The dipole moment μ_z of PH₂Li from energy bounds alone

PH₂Li has the mirror plane yz, with z pointing from P to Li and the PH₂ bisector tilted by ω from −z towards +y. It has P–H = 1.44 Å, P–Li = 2.35 Å, ∠HPH = 92° and ω = 89°. Ĥ is the Coulomb Hamiltonian of 8 electrons (12 more are frozen) in 7 orbitals: 6a′² 2a″² 7a′² 8a′² of Hartree–Fock (RHF) in cc-pVDZ, and the span of their 3 most occupied MP2 natural virtuals. Its rounded integrals define a finite-basis problem, not the continuum one. Energies are in mEh, with totals counted from E(RHF) = −349.344 Eh. The Fock levels are 6a′ −750 (62% on P), 2a″ −446 (55% on H), 7a′ −353 (73% on P), 8a′ −262 (88% on P), 3a″ 350 (57% on P), 9a′ 399 and 10a′ 490. Percentages are uncertified weights of orbitals on sets of like atoms and, below, of vectors in excitations i → a of the RHF determinant (only the largest are listed).

ψ is the lowest of 260 ¹A′ states (in Cs), and A is the dipole moment μ_z, Σqz over all charges q, about the centre of nuclear charge (in D). Operators are projected on these states. Enclose ⟨A⟩ in ψ from the concavity of the lowest energy of Ĥ + λA, using a sharp floor under the second level and these trial states, found anew at each λ in fixed orbitals: Ritz vectors in the Hartree–Fock determinant's Krylov spaces. Bounds are rounded outwards. Widths are taken from the printed bounds; other table entries, intermediate steps and diagnostics use unrounded values.

As exceptions, the worked example's bounds on ⟨A⟩, its δ, each λ* and ratios quoted in the text come from the printed numbers. The Ritz bound U is rounded up, and Temple's L down.

Shell by shell, RHF gives −2.370 (frozen electrons) + 2×1.464 (6a′) + 2×1.615 (2a″) + 2×0.960 (7a′) + 2×0.725 (8a′) ≈ 7.16. A's spectrum lies between A₋ = −7.7 and A₊ = 20.2. With ψ as a trial state, the lowest ¹A′ level of Ĥ + λ(A − 7.2) obeys E₀(λ) ≤ E₀(0) + λ(⟨A⟩ − 7.2). So ⟨A⟩ is enclosed by a Ritz bound U ≥ E₀(0) and Temple's L = E − σ²/(β − E) ≤ E₀(±λ), where E and σ are a trial state's mean energy and spread. β is the second level (at λ = 0, 72% 8a′ → 9a′) rounded down, and is proved by an untimed Cholesky factorization after lifting the lowest state. λ is in mEh per D.

Krylov 4 (4 functions) has U = −43.889. At λ = 5, L = −45.6330 − 19.248²/(382 + 45.6330) ≈ −46.500, so ⟨A⟩ ≥ 7.2 + (−46.500 + 43.889)/5 ≈ 6.67. At λ = −5, L = −44.1759 − 16.000²/(382 + 44.1759) ≈ −44.777, so ⟨A⟩ ≤ 7.2 + (−43.889 + 44.777)/5 ≈ 7.38.
λ | E | σ | β | L | ⟨A⟩
−20 | −57.028 | 31.1 | 362 | −59.339 | ≤ 7.98
−10 | −46.462 | 20.0 | 378 | −47.408 | ≤ 7.56
−5 | −44.176 | 16.0 | 382 | −44.777 | ≤ 7.38
−2 | −43.764 | 15.2 | 383 | −44.304 | ≤ 7.41
−1 | −43.787 | 15.3 | 384 | −44.331 | ≤ 7.65
0 | −43.890 | 15.5 | 384 | −44.453 | –
1 | −44.074 | 16.0 | 383 | −44.671 | ≥ 6.41
2 | −44.340 | 16.6 | 383 | −44.983 | ≥ 6.65
5 | −45.633 | 19.2 | 382 | −46.500 | ≥ 6.67
10 | −49.488 | 25.5 | 377 | −51.017 | ≥ 6.48
20 | −63.854 | 39.9 | 358 | −67.620 | ≥ 6.01

Summed over excited states, the uncertified curvature −E₀″(0) is χ = 2×2.95²/428 (72% 8a′ → 9a′) + 2×1.46²/457 (62% 7a′ → 9a′) + 2×1.98²/558 (39% 7a′ → 10a′) + 2×2.28²/636 (38% 7a′ → 10a′) + … ≈ 0.0870. If the uncertainty δ = U − L(0) = 0.564 and χ stayed constant, ±λ would give a width of 2δ/λ + χλ, which is least, 0.63, at λ* = √(1.128/0.0870) ≈ 3.6. Of the actual 0.71, rounding aside, about 62% comes from curvature, 27% from the errors of L and the rest from the error of U.

For each trial space, trying round λ in a range set by λ*, the excitation gap and A's spread, and with the width in units of 0.111, the distance from RHF's 7.157 to the uncertified true 7.046:
trial | dimension | ms each | δ | λ* | best λ tried | lower | upper | width
RHF | 1 | <0.1 | 140 | 57 | ±20 | −2 | 16 | 160
Krylov 2 | 2 | 0.2 | 12 | 17 | ±20 | 5.1 | 8.8 | 33
Krylov 4 | 4 | 0.2 | 0.56 | 3.6 | ±5 | 6.67 | 7.38 | 6.4
Krylov 6 | 6 | 0.3 | 0.049 | 1.1 | ±1 | 6.95 | 7.14 | 1.7
Krylov 8 | 8 | 0.4 | 0.0040 | 0.30 | ±0.2 | 7.017 | 7.075 | 0.52

From Krylov 4 to Krylov 8, δ shrinks 140-fold and the width 12-fold. The RHF value, 7.1566, is first excluded by Krylov 6, and Krylov 8 proves that correlation in this space lowers ⟨A⟩ by 0.081 to 0.140 D. ⟨A⟩ is positive, as Krylov 2 is the first to prove. Of the uncertified shift, −0.111, changes of occupation (chiefly 2a″ −0.020, 7a′ −0.028, 8a′ −0.027, 3a″ +0.031 and 9a′ +0.028) supply −0.021. The other −0.090 is off-diagonal, A_pq times the density matrix, with its largest terms from 8a′–9a′ (2×3.35×(−0.00542) ≈ −0.036), 7a′–8a′ (2×1.46×(−0.00677) ≈ −0.020) and 6a′–8a′ (2×2.70×(−0.00325) ≈ −0.018).

Varying P–H, with new orbitals but λ kept near its best value above, Krylov 8 gives:
P–H | RHF value | β − U | δ | λ | lower | upper
1.30 Å | 7.06 | 450 | 0.0045 | ±0.2 | 6.966 | 7.031
1.44 Å | 7.16 | 428 | 0.0040 | ±0.2 | 7.017 | 7.075
1.70 Å | 7.35 | 309 | 0.0081 | ±0.5 | 7.157 | 7.228
1.90 Å | 7.48 | 231 | 0.018 | ±1 | 7.24 | 7.36
2.30 Å | 7.6 | 134 | 0.11 | ±2 | 7.25 | 7.49